Certifying the spin gap of a C₉H₉ radical with one triangle in the Hubbard model

The molecule is C₉H₉, with the SMILES [CH2]C(=CC=C)C1=CC1=C. Its nine carbons, numbered in that order, have one π orbital each, and the nine bonds are 1–2–3–4–5, 6–7–8–9, 2–6 and 6–8. The Hamiltonian is H = −t Σ hᵢⱼ + U Σ nᵢ↑nᵢ↓, where hᵢⱼ = Σσ (c†ᵢσ cⱼσ + h.c.) hops along a bond. Here t = 1 and U = 6, so energies are in units of t.

For nine π electrons in this finite lattice model, E(S) is the lowest energy with total spin S. Which spin lies lowest, and by how much?

Bounds are rounded outwards (lower ones down, upper ones up). Gaps and percentages come from the rounded numbers.

The Hückel levels are −2.395, −1.679, −1.053, −0.285, 0, 0.666, 1.264, 1.465 and 2.017, so nine free electrons leave an open shell, with one in the orbital at 0. That level is spanned by |1⟩ − |3⟩ + |5⟩. The odd ring on atoms 6, 7 and 8 puts the graph outside Lieb's theorem. The table has the first four of the five possible spins.

S | multiplets | free electrons | E(S) ≤ (numerical eigenvector)
1/2 | 8,820 | −10.82 | −3.537
3/2 | 5,760 | −9.87 | −3.306
5/2 | 1,215 | −7.56 | −2.513
7/2 | 80 | −4.41 | −1.441

The trial states suggest Δ = E(3/2) − E(1/2) ≈ 0.231, but a positive lower bound on Δ needs a lower bound on E(3/2) above −3.537. We minimize ⟨H⟩ over moments for which ⟨A†B⟩ is a positive semidefinite matrix, and verify the dual solution in interval arithmetic. The sector enters as ⟨A†Z⟩ = 0 for Z = Σnᵢ − 9 and the total Sᶻ − S and S⁺, which annihilate a multiplet's top state. Rung 0 draws A and B from 1, cᵢσ, nᵢ, nᵢ↑nᵢ↓, cᵢ↑cᵢ↓ and the spins Sᵢ, and each later rung adds a family, all together with adjoints, spin-rotated images and i ↔ j.

rung | added | moments | seconds | E(1/2) ≥ | E(3/2) ≥ | Δ ≥ | Δ ≤
0 | – | 495 and 495 | 1 | −10.510 | −9.725 | −6.188 | 7.204
1 | nᵢ↓cᵢ↑ on the 9 atoms | 711 and 711 | 1.4 | −4.514 | −4.003 | −0.466 | 1.208
2 | Sᶻᵢcⱼ↑ + S⁻ᵢcⱼ↓ on the 9 bonds | 1503 and 1503 | 7.9 | −3.816 | −3.512 | 0.025 | 0.510
3 | Sᶻᵢcₖ↑ + S⁻ᵢcₖ↓ on the 9 pairs i, k two bonds apart | 2849 and 2849 | 37 | −3.676 | −3.446 | 0.091 | 0.370
4 | nᵢcⱼ↑ on the 9 bonds | 4402 and 4402 | 118 | −3.661 | −3.418 | 0.119 | 0.355

Rung 2 is the first to prove Δ > 0, and the last bracket is 102% as wide as the expected gap. For the other spins, rung 1 without the condition on S⁺ gives E(S) ≥ −3.139 for all S ≥ 5/2. So the ground state is a doublet, and these bounds put every other spin at least 0.119 higher. The differences of each rung's two lower bounds, 0.511, 0.304, 0.230 and 0.243 from rung 1 on, are only estimates. At rung 2, a rotation-invariant mixture with only ⟨S²⟩ ≥ 15/4 has 756 moments and gives E(3/2) ≥ −3.892, a loss of 0.380. Keeping Sᶻ = 3/2 but dropping the condition on S⁺ gives −3.521, a loss of 0.009.

Some uncertified moments at rung 4, beside the trial states', are:

moment | S = 1/2, optimum | S = 1/2, trial | S = 3/2, optimum | S = 3/2, trial
⟨Sᶻ₁⟩ | 0.244 | 0.246 | 0.385 | 0.381
⟨Sᶻ₂⟩ | −0.090 | −0.118 | −0.099 | −0.163
⟨Sᶻ₃⟩ | 0.181 | 0.258 | 0.254 | 0.304
⟨Sᶻ₄⟩ | −0.081 | −0.124 | −0.100 | −0.145
⟨Sᶻ₅⟩ | 0.186 | 0.240 | 0.282 | 0.275
⟨Sᶻ₆⟩ | 0.057 | 0.079 | 0.225 | 0.306
⟨Sᶻ₇⟩ | −0.014 | −0.078 | 0.335 | 0.359
⟨Sᶻ₈⟩ | −0.011 | 0.002 | −0.124 | −0.189
⟨h₁₂⟩ | 0.796 | 0.856 | 0.679 | 0.735
⟨h₂₃⟩ | 0.741 | 0.670 | 0.688 | 0.624
⟨h₂₆⟩ | 0.657 | 0.563 | 0.811 | 0.781
⟨h₃₄⟩ | 0.778 | 0.709 | 0.782 | 0.730
⟨h₄₅⟩ | 0.890 | 0.917 | 0.848 | 0.900
⟨h₆₇⟩ | 0.933 | 1.006 | 0.318 | 0.150
⟨h₆₈⟩ | 0.372 | 0.306 | 0.607 | 0.573
⟨h₇₈⟩ | 0.478 | 0.374 | 0.712 | 0.796
electrons per orbital at −1.053 | 1.541 | 1.519 | 1.497 | 1.505
electrons per orbital at −0.285 | 1.332 | 1.367 | 1.063 | 1.026
electrons per orbital at 0.000 | 1.002 | 1.000 | 1.001 | 1.000
electrons per orbital at 0.666 | 0.597 | 0.566 | 0.890 | 0.925
electrons per orbital at 1.264 | 0.406 | 0.423 | 0.499 | 0.525

For other values of U the first rungs give these lower bounds on Δ.

U | E(1/2) ≤ | E(3/2) ≤ | difference | rung 1 | rung 2
1 | −8.776 | −8.088 | 0.688 | 0.592 | 0.651
2 | −7.114 | −6.600 | 0.514 | 0.215 | 0.407
4 | −4.839 | −4.515 | 0.324 | −0.294 | 0.124
8 | −2.753 | −2.575 | 0.178 | −0.483 | −0.004
16 | −1.431 | −1.340 | 0.091 | −0.340 | −0.011